Bound states of a network with ten attractive vertices and three leads

The wires are AB, AC, AD, AL, DG, DN, IJ, IK, JM, LN of length 1; CF, DE, EH, FI, HN, JL of length 2. Half-infinite leads start at A, B and F. A continuous ψ has the energy ∫ψ′² + Σαψ(vertex)², with α = −2 at C, D, E, F and M; α = −1 at B, G, H, I and K; α = 0 at L and N; α = 1 at A and J. Count the levels λ = −κ² below the continuum, and bound them.

Bounds on λ and κ are rounded outwards (lower ones down, upper ones up), and for the supersolution κ coth κℓ is rounded down and κ/sinh κℓ up. Percentages and factors come from the printed bounds, and are rounded up.

For given vertex values, named after the vertices, the least energy is approached with ψ linear on the wires and nearly constant on the leads:

5A² − C²/2 + 3D²/2 − E² − F² + 3I²/2 + 7J²/2 + 5L²/2 − M² + 5N²/2 − 2AB − 2AC − 2AD − 2AL − CF − DE − 2DG − 2DN − EH − FI − HN − 2IJ − 2IK − JL − 2JM − 2LN
= −(M + J)² − (1/2)(C + 2A + F)² − (E + D/2 + H/2)² − (1/2)(F − 2A + I)² + (1/4)(H + D − 2N)² + (9/2)(J − 2I/9 − L/9)² + (3/2)(N − D/3 − 2L/3)² + (4/3)(D − 3A/4 − 3G/4 − L/4)² − (3/4)(G + A + L/3)² + (16/9)(L − 9A/16 − I/16)² + (135/16)(A − 16B/135 − 17I/135)² − (16/135)(B + 17I/16)² + (85/48)(I − 48K/85)² − (48/85)K².

With seven negative squares, there are exactly seven negative levels.

Cutting every wire at its midpoint lowers all levels, and forcing ψ = 0 at a vertex's neighbours raises the lowest. Either way, each attractive vertex is left at the centre of a star, whose κ solves one equation.

vertex | cut star | pinned star
B | κ[1 + tanh(κ/2)] = 1, κ ≤ 0.739 | unbound: Σ1/ℓ = 1 ≥ 1
C | κ[tanh(κ/2) + tanh(κ)] = 2, κ ≤ 1.362 | κ[coth(κ) + coth(2κ)] = 2, κ ≥ 0.742
D | κ[3 tanh(κ/2) + tanh(κ)] = 2, κ ≤ 0.961 | unbound: Σ1/ℓ = 7/2 ≥ 2
E | κ[2 tanh(κ)] = 2, κ ≤ 1.2 | κ[2 coth(2κ)] = 2, κ ≥ 0.957
F | κ[1 + 2 tanh(κ)] = 2, κ ≤ 0.843 | κ[1 + 2 coth(2κ)] = 2, κ ≥ 0.583
G, K | κ[tanh(κ/2)] = 1, κ ≤ 1.544 | unbound: Σ1/ℓ = 1 ≥ 1
H | κ[2 tanh(κ)] = 1, κ ≤ 0.772 | unbound: Σ1/ℓ = 1 ≥ 1
I | κ[2 tanh(κ/2) + tanh(κ)] = 1, κ ≤ 0.745 | unbound: Σ1/ℓ = 5/2 ≥ 1
M | κ[tanh(κ/2)] = 2, κ ≤ 2.4 | κ[coth(κ)] = 2, κ ≥ 1.91

So −5.76 ≤ λ₁ ≤ −3.64.

For given vertex values, the least energy plus κ²∫ψ² is a quadratic form. Its matrix Q has the diagonal α + κ×(leads) + Σκ coth κℓ and the off-diagonals −κ/sinh κℓ. At κ = 1.97, (κ coth κℓ, κ/sinh κℓ) is (2.048, 0.561) for ℓ = 1; (1.971, 0.077) for ℓ = 2. Rounded down and applied to (1, 1, 1, 1, 1, 1, 1, 1, 1, 2, 1, 1, 24, 1), Q gives

A: 11.162×1 − 0.561×(1 + 1 + 1 + 1) = 8.918
B: 3.018×1 − 0.561×1 = 2.457
C: 2.019×1 − 0.561×1 − 0.077×1 = 1.381
D: 6.115×1 − 0.561×(1 + 1 + 1) − 0.077×1 = 4.355
E: 1.942×1 − 0.077×(1 + 1) = 1.788
F: 3.912×1 − 0.077×(1 + 1) = 3.758
G: 1.048×1 − 0.561×1 = 0.487
H: 2.942×1 − 0.077×(1 + 1) = 2.788
I: 5.067×1 − 0.077×1 − 0.561×(2 + 1) = 3.307
J: 7.067×2 − 0.561×(1 + 24) − 0.077×1 = 0.032
K: 1.048×1 − 0.561×1 = 0.487
L: 6.067×1 − 0.561×(1 + 1) − 0.077×2 = 4.791
M: 0.048×24 − 0.561×2 = 0.03
N: 6.067×1 − 0.561×(1 + 1) − 0.077×1 = 4.868

Such a positive vector with no negative row (a supersolution) makes Q positive semidefinite, so λ₁ ≥ −3.8809. In general Q has one negative pivot for each level below −κ². Take the pivots from A to N.

At κ = 1.967 they are 11.1, 2.98, 1.99, 6.08, 1.94, 3.90, 0.994, 2.93, 5.06, 7.00, 0.983, 6.03, 0.00046, 5.95, and at 1.966 the negative one is M's −0.00049, so −3.8691 ≤ λ₁ ≤ −3.8651.
At κ = 1.051 they are 7.43, 1.30, 0.325, 2.98, 0.143, 1.01, 0.070, 0.435, 2.70, 4.51, 0.069, 3.54, −0.846, 0.026, and at 1.05 the negative ones are M's −0.85 and N's −0.28, so −1.1047 ≤ λ₂ ≤ −1.1025.
At κ = 0.987 they are 7.21, 1.19, 0.221, 2.78, 0.024, 0.670, −0.285, 1.52, 2.52, 4.35, −0.0033, 3.90, 0.014, 2.34, and at 0.986 the negative ones are G's −0.32, K's −0.0046 and M's −0.20, so −0.9742 ≤ λ₃ ≤ −0.9721.
At κ = 0.929 they are 7.02, 1.09, 0.129, 2.57, −0.084, 0.181, 0.083, 0.088, −2.22, 4.86, 0.589, 2.52, −0.900, 0.082, and at 0.928 the negative ones are E's −0.086, H's −0.042, M's −0.91 and N's −0.71, so −0.8631 ≤ λ₄ ≤ −0.8611.
At κ = 0.885 they are 6.88, 1.02, 0.061, 2.30, −0.166, −0.948, 0.031, 0.318, 1.88, 4.02, −0.206, 3.39, −0.905, 0.186, and at 0.884 the negative ones are E's −0.17, F's −1.0, K's −0.26, M's −0.91 and N's −0.44, so −0.7833 ≤ λ₅ ≤ −0.7814.
At κ = 0.427 they are 5.67, 0.321, −0.576, 1.65, −0.887, −0.018, 0.096, 0.490, −46.9, 3.76, 0.080, 0.404, −1.29, 0.710, and at 0.426 the negative ones are C's −0.58, E's −0.89, F's −0.021, I's −126, M's −2.2 and N's −6.1, so −0.18233 ≤ λ₆ ≤ −0.18147.
At κ = 0.104 they are 5.12, −0.087, −0.249, 1.99, −1.11, 0.0066, −7.38, 0.265, −0.718, 4.90, 0.998, 0.840, −1.30, 0.425, and at 0.103 the negative ones are B's −0.088, C's −0.25, E's −1.1, F's −0.0083, I's −1.3, M's −1.3 and N's −0.32, so −0.01082 ≤ λ₇ ≤ −0.01060.

Against those upper bounds, κ² of the deepest cut stars overstates the binding energies by at most 50%, a factor of 2.2, a factor of 2.5, a factor of 2.2, 85%, a factor of 5.1 and a factor of 68, and the supersolution, with κ set just above the numerical ground state's, overstates the first by at most 0.41%.

With R the inverse of the zero-energy form's matrix, changing one α by −1/Rᵥᵥ makes that form singular, and a level passes through zero.

vertex | α | Rᵥᵥ | the count becomes
A | 1 | 0 | 7 for every α
B | −1 | −135/16 | 6 for α ≥ −119/135 ≈ −0.881
C | −2 | −4 | 6 for α ≥ −7/4
D | −2 | 0 | 7 for every α
E | −2 | 11/12 | 8 for α < −34/11 ≈ −3.09
F | −2 | −2 | 6 for α ≥ −3/2
G | −1 | −61/48 | 6 for α ≥ −13/61 ≈ −0.213
H | −1 | 23/3 | 8 for α < −26/23 ≈ −1.13
I | −1 | 0 | 7 for every α
J | 1 | 11/48 | 8 for α < −37/11 ≈ −3.36
K | −1 | −85/48 | 6 for α ≥ −37/85 ≈ −0.435
L | 0 | 9/16 | 8 for α < −16/9 ≈ −1.78
M | −2 | −37/48 | 6 for α ≥ −26/37 ≈ −0.703
N | 0 | 11/12 | 8 for α < −12/11 ≈ −1.09